Bound states of a waveguide junction with three leads

· · A · · ↑
← B C · D E
· F G H I ·
J K L M · ·
· N · ↓ · ·

The lettered columns are 3, 3, 3, 1, 1 and 3 wide, and the rows, from the top, 3, 1, 1, 3 and 3 high. Each arrow continues its row or column to infinity. With hard walls, bound the eigenvalues λₙ of −∇² below the continuum.

Bounds are rounded outwards (lower ones down, upper ones up). Gaps and binding energies come from the printed numbers.

The leads are 1 and 3 wide, so the continuum's edge is π²/9 = 1.096623. Hersch's method gives each shared border its own number p, and adds p∫ψ² over that border to the energy on one side and −p∫ψ² on the other, which changes nothing in total. Each piece then separates into intervals with these Robin coefficients at their ends (∞ at walls), and λ₁ is at least the lowest piece's level. The table gives each interval's two coefficients and its ground state, with rounded constants and coordinates measured within the piece, and adds up the exact levels, each rounded down.

piece | x ends: ground state | y ends: ground state | level ≥
A | (∞, ∞): sin(πx/3) | (−0.81, ∞): sinh(0.796(3−y)) | 1.096 − 0.635 = 0.461
B | (3.07, −0.47): sinh(0.414x + 0.14) | (−0.78, ∞): sin(0.795(1−y)) | −0.172 + 0.631 = 0.459
C | (0.47, ∞): sin(0.717(3−x)) | (−0.48, 0.81): sinh(0.230(1−y) + 0.29) | 0.514 − 0.053 = 0.461
D | (∞, 1.84): sin(2.26x) | (−2.21, ∞): sinh(2.15(1−y)) | 5.085 − 4.627 = 0.458
E | (−1.84, ∞): sinh(1.84(3−x)) | (∞, 0.8): sin(1.96y) | −3.386 + 3.836 = 0.450
F | (∞, −0.06): sin(0.482x) | (−0.29, 0.78): sin(0.476(1−y) + 0.55) | 0.232 + 0.226 = 0.458
G | (0.06, 1.45): sin(0.463(3−x) + 0.31) | (−0.14, 0.48): cos(0.495y + 0.28) | 0.214 + 0.244 = 0.458
H | (−1.45, 2.28): sinh(1.41(1−x) + 0.72) | (−0.01, ∞): sin(1.56(1−y)) | −1.988 + 2.447 = 0.459
I | (−2.28, ∞): sinh(2.23(1−x)) | (∞, 2.21): sin(2.33y) | −4.963 + 5.428 = 0.465
J | (∞, −0.81): sinh(0.796x) | (∞, ∞): sin(πy/3) | −0.635 + 1.096 = 0.461
K | (0.81, 0.11): sin(0.440x + 0.50) | (0.81, 0.29): sin(0.509y + 0.56) | 0.193 + 0.259 = 0.452
L | (−0.11, 0.92): sin(0.301(3−x) + 0.32) | (∞, 0.14): sin(0.600y) | 0.090 + 0.360 = 0.450
M | (−0.92, ∞): sin(0.486(1−x)) | (3.07, 0.01): sin(0.479y + 0.15) | 0.236 + 0.229 = 0.465
N | (∞, ∞): sin(πx/3) | (∞, −0.81): sinh(0.796y) | 1.096 − 0.635 = 0.461

The leads at B and M, with p = −3.07, have π² − 3.07² ≥ 0.444 and the lead at E, with p = −0.8, has π²/9 − 0.8² ≥ 0.456. So λ₁ ≥ 0.444.

Cutting off a lead 1.5 widths down with a Robin wall of coefficient κ leaves a tail that costs at least its threshold minus κ². So λₙ is at least the smaller of that and the cut region's n-th level, which finite elements bound by Lehmann–Goerisch. The same functions, with tails that decay at the rate κ, give upper bounds. Binding is the edge minus the upper bound.

n | widest lead's κ | lower | upper | binding/edge | gap/binding
1 | 0.7742 | 0.497104 | 0.497109 | 54.7% | 0.00083%
2 | 0.4227 | 0.917813 | 0.917826 | 16.3% | 0.0073%

Neumann cuts at the arrows' tails (Robin ones in narrower leads) leave level 3 at or above 1.368, so exactly two levels lie below the edge. The maps give the trial probabilities in percent (uncertified), with the sign of ψ, or ± where both signs matter.

n = 1, with under 1% in the leads:
 ·  ·  1  ·  ·  ·
 ·  2  5  · <1 <1
 ·  9 12 <1 <1  ·
 1 37 30  1  ·  ·
 ·  2  ·  ·  ·  ·

n = 2, with under 1% in the leads:
  ·   ·  −4   ·   ·   ·
  ·  <1  −7   ·  <1  <1
  ·  ±1 −13  <1  <1   ·
 +8 +39 −19  −2   ·   ·
  ·  +7   ·   ·   ·   ·